38 particles with the inverse-cube repulsion 1/r³ in a periodic 2D cell

38 identical classical particles lie in a periodic cell of area 38, which is a rhombus with cos γ = 1/4. They and their images interact by v(r) = 1/r³. Enclose e₀, the least value of the energy per particle e.

Bounds, including those on the frustration, are rounded outwards (lower ones down, upper ones up). Gaps come from the printed bounds.

The edges are 6.265, 6.265, and the wave exp(2πik·x) with indices (n₁ n₂) has k² = q/73.587, where q = 2n₁² + 2n₂² − n₁n₂. Take Ewald's split v = s + w with s = ∫ exp(−τr²) τ^(1/2) dτ/Γ(3/2) over τ > π, and let a hat denote the Fourier transform. Then e = b + ½ Σ s(r) + ½ Σ m ŵ(k). The first sum is over a particle's partners and images, averaged over particles, and the second over k ≠ 0, with m = |Σ exp(2πik·x)|²/1444. The constant is b = [ŵ(0) − w(0)]/2 = 4.18879. Both sums are nonnegative, so e₀ ≥ 4.188.

A Bravais lattice fits if its reciprocal basis has integer indices with determinant ±38. The best found are:
basis | q | first three r (partners) | ½ Σ s | ½ Σ m ŵ | e, at most
(6 4) (5 −3) | 80, 83 | 1.043 (2), 1.062 (2), 1.124 (2) | 0.15941 | 0.10454 | 4.4528
(1 6) (6 −2) | 68, 92 | 0.961 (2), 1.118 (2), 1.177 (2) | 0.1924 | 0.1214 | 4.5026
(5 −2) (4 6) | 68, 80 | 0.961 (2), 1.043 (2), 1.369 (2) | 0.20942 | 0.13072 | 4.5290
(5 4) (2 −6) | 62, 92 | 0.918 (2), 1.118 (2), 1.277 (2) | 0.239 | 0.145 | 4.573
None of 304 numerical descents beats the first.

Following Delsarte and Yudin, move a function g(x) = Σ g_k cos(2πk·x)/38 from the first sum to the second. Both stay nonnegative if g lies below s summed over images and g_k ≥ −ŵ(k), and the bound rises by [g₀ − g(0)]/2. Linear programs find g, and Taylor bounds on boxes prove the inequality. Gaps are relative to the 0.264 between b and the upper bound. Unused waves have g_k = 0, so their ½ Σ m ŵ is dropped, which is listed for the best trial on the same scale. The relaxed (dual) optimum can give an unused wave an impossible m ≤ −0.002, and the first with k² < 5.5 is named.
q up to | waves | lower bound | gap | dropped | violated | seconds
23 | 40 | 4.221 | 88% | 40% | m(3 3) = −0.60 | 0.2
48 | 82 | 4.307 | 55% | 40% | m(5 0) = −0.49 | 0.3
80 | 134 | 4.3547 | 37% | 23% | m(7 −1) = −0.16 | 0.5
162 | 268 | 4.4472 | 2.1% | under 0.1% | m(9 5) = −0.22 | 0.9
245 | 396 | 4.4503 | 0.95% | under 0.1% | m(10 8) = −0.054 | 1.6
368 | 602 | 4.4506 | 0.83% | under 0.1% | m(14 5) = −0.064 | 3.2
So 4.4506 ≤ e₀ ≤ 4.4528.

Some waves of the best certificate, with m averaged over those related by symmetry (uncertified; 0 means zero within the solvers' tolerance):
indices | number | q | k | ŵ | ŵ + g_k | m, relaxed | m, trial
(1 0) | 4 | 2 | 0.165 | 7.12 | 7.77 | 0 | 0
(1 1) | 2 | 3 | 0.202 | 6.17 | 6.79 | 0 | 0
(1 −1) | 2 | 5 | 0.261 | 4.87 | 5.41 | 0 | 0
(4 −3) | 4 | 62 | 0.918 | 0.115 | 0.0315 | 0 | 0
(5 −2) | 4 | 68 | 0.961 | 0.0832 | 0.014 | 0 | 0
(6 1) | 4 | 68 | 0.961 | 0.0832 | 0.0079 | 0 | 0
(6 2) | 4 | 68 | 0.961 | 0.0832 | 0.0066 | 0 | 0
(6 0) | 4 | 72 | 0.989 | 0.0673 | 0.00050 | 0 | 0
(6 3) | 4 | 72 | 0.989 | 0.0673 | 0.0017 | 0 | 0
(5 5) | 2 | 75 | 1.010 | 0.0574 | 0 | 0.042 | 0
(4 −4) | 2 | 80 | 1.043 | 0.0442 | 0 | 0.082 | 0
(6 −1) | 4 | 80 | 1.043 | 0.0442 | 0 | 0.16 | 0
(6 4) | 4 | 80 | 1.043 | 0.0442 | 0 | 0.37 | 0.50
(5 −3) | 4 | 83 | 1.062 | 0.0378 | 0 | 0.31 | 0.50
(6 −2) | 4 | 92 | 1.118 | 0.0238 | 0 | 0.056 | 0
(6 5) | 4 | 92 | 1.118 | 0.0238 | 0 | 0.066 | 0
(7 2) | 4 | 92 | 1.118 | 0.0238 | 0 | 0.074 | 0
(7 1) | 4 | 93 | 1.124 | 0.0226 | 0 | 0.37 | 0.50
(7 3) | 4 | 95 | 1.136 | 0.0204 | 0 | 0.031 | 0
(7 0) | 4 | 98 | 1.154 | 0.0175 | 0 | 0.015 | 0
Over all waves, and from unrounded values, the trial's ½ Σ (ŵ + g_k) m is under 1% of the gap, and its pairs' s − g is the rest.

The infinite triangular crystal has e = 4.44637. This cell provably frustrates it, by between 0.0042 and 0.0065 per particle.